Seven quantum particles joined as a network of 13 bonds: bounds from springs

Seven distinguishable particles of mass 1 move in the one-dimensional continuum at zero total momentum. They are bonded along 12, 15, 16, 23, 26, 34, 36, 45, 46, 47, 56, 57, 67, and H = Σpᵢ²/2mᵢ + Σ_bonds v(r), with ħ = 1. Bound the ground-state energy E for v = ln r and v = r^(3/2).

Bounds are rounded outwards (lower ones down, upper ones up), and the constants in their formulas in the safe direction. Percentages come from the printed numbers.

If the kinetic energy is at least Σap², with each p conjugate to its bond, then E is at least the sum of the lowest levels e(a) of ap² + v. The naive split divides each particle's 1/2m equally among its bonds. Any springs kr²/2 on the bonds give a split that wastes nothing: if their ground state has ⟨r²⟩ = (1/2)D on a bond, then a = kD²/2 and p = Σₗ⟨rₗ·r⟩pₗ/⟨r²⟩ (optimized Hall–Post). In the tables D, a and e are rounded down in turn, and sums count each bond of a row. For k = 1 the normal modes' z = ω² solve (z − 2)(z − 4)(z − 5)(z − 7)(z² − 8z + 14) = 0, and are 2, 2.59, 4, 5, 5.41, 7, so Σω = ΣD ≈ 12.23.
bonds | naive a | D | a
12, 23 | 1/6 + 1/6 = 1/3 | 1.028938 | 0.529356
15, 34 | 1/6 + 1/8 = 7/24 | 0.991744 | 0.491778
16, 36 | 1/6 + 1/12 = 1/4 | 0.912957 | 0.416745
26 | 1/6 + 1/12 = 1/4 | 0.917863 | 0.421236
45 | 1/8 + 1/8 = 1/4 | 0.915800 | 0.419344
46, 56 | 1/8 + 1/12 = 5/24 | 0.845036 | 0.357042
47, 57 | 1/8 + 1/6 = 7/24 | 0.961017 | 0.461776
67 | 1/12 + 1/6 = 1/4 | 0.917863 | 0.421236

For v = ln r, scaling gives e(a) ≥ −0.529838 + (ln a)/2. The best springs obey k ∝ 1/D, solved by iteration (0.07 s) and rounded.
bond | naive e | e at k = 1 | tuned k | D | a | e
12 (×2) | −1.0792 | −0.8479 | 0.77 | 1.14317 | 0.50313 | −0.8733
15 (×2) | −1.1460 | −0.8848 | 0.82 | 1.07261 | 0.47170 | −0.9056
16 (×2) | −1.2230 | −0.9675 | 0.9 | 0.97758 | 0.43004 | −0.9518
26 | −1.2230 | −0.9622 | 0.88 | 0.99338 | 0.43419 | −0.9470
45 | −1.2230 | −0.9644 | 0.91 | 0.96264 | 0.42163 | −0.9617
46 (×2) | −1.3142 | −1.0448 | 1 | 0.87683 | 0.38441 | −1.0079
47 (×2) | −1.1460 | −0.9162 | 0.86 | 1.02290 | 0.44991 | −0.9292
67 | −1.2230 | −0.9622 | 0.91 | 0.96580 | 0.42441 | −0.9584
Summing over bonds gives E ≥ −15.4858 (naive), −12.2112 (k = 1) and −12.2027 (tuned k). Parabolas α + 5.18 kr²/2 that touch v lie above it, so envelope theory gives Σα + (1/2)Σω ≤ −16.3170 + 5.7107 × √5.18, and E ≤ −3.3196. A Gaussian with variances sD has ⟨H⟩ ≤ 1.4277/s + 6.5 ln s − 8.2246, so E ≤ −11.5768 at s = 0.22. Write it as exp(−ρ²/4s). Any function of this hyperradius ρ sees at most −0.95180∇² + 13 ln ρ − 18.728 in 6 dimensions, the operator that reproduces those terms, so E ≤ −11.7444.
Thus −12.2027 ≤ E ≤ −11.7444. Relative to ⟨T⟩ = 6.5, the three splits fall short by 58%, 7.2% and 7.1%, and the envelope misses by 130%. Tuning the springs closes 2% of the gap left at k = 1.

For v = r^(3/2), scaling gives e(a) ≥ 1.00118 a^(3/7). The best springs obey k ∝ 1/D^(1/4), solved by iteration (0.06 s) and rounded.
bond | naive e | e at k = 1 | tuned k | D | a | e
12 (×2) | 0.6252 | 0.762286 | 0.95 | 1.050276 | 0.523962 | 0.758948
15 (×2) | 0.5904 | 0.738606 | 0.96 | 1.007745 | 0.487463 | 0.735822
16 (×2) | 0.5526 | 0.688017 | 0.98 | 0.925233 | 0.419467 | 0.689939
26 | 0.5526 | 0.691185 | 0.98 | 0.931212 | 0.424906 | 0.693759
45 | 0.5526 | 0.689853 | 0.98 | 0.925483 | 0.419694 | 0.690099
46 (×2) | 0.5111 | 0.643902 | 1 | 0.851522 | 0.362544 | 0.648136
47 (×2) | 0.5904 | 0.718947 | 0.97 | 0.973434 | 0.459573 | 0.717475
67 | 0.5526 | 0.691185 | 0.98 | 0.927509 | 0.421533 | 0.691394
Summing over bonds gives E ≥ 7.3972 (naive), 9.175739 (k = 1) and 9.175892 (tuned k). Parabolas α + 2.03 kr²/2 that touch v lie above it, so envelope theory gives Σα + (1/2)Σω ≤ 1.4219 + 6.0320 × √2.03, and E ≤ 10.0162. A Gaussian with variances sD has ⟨H⟩ ≤ 1.50799/s + 10.7874 s^(3/4), so E ≤ 9.1893 at s = 0.383. Functions of its hyperradius see at most −1.00533∇² + 2.90041 ρ^(3/2) in 6 dimensions, so E ≤ 9.1848.
Thus 9.175892 ≤ E ≤ 9.1848. Relative to the best upper bound, the three splits fall short by 19%, 0.099% and 0.097%, and the envelope misses by 9.1%. Tuning the springs closes 2% of the gap left at k = 1.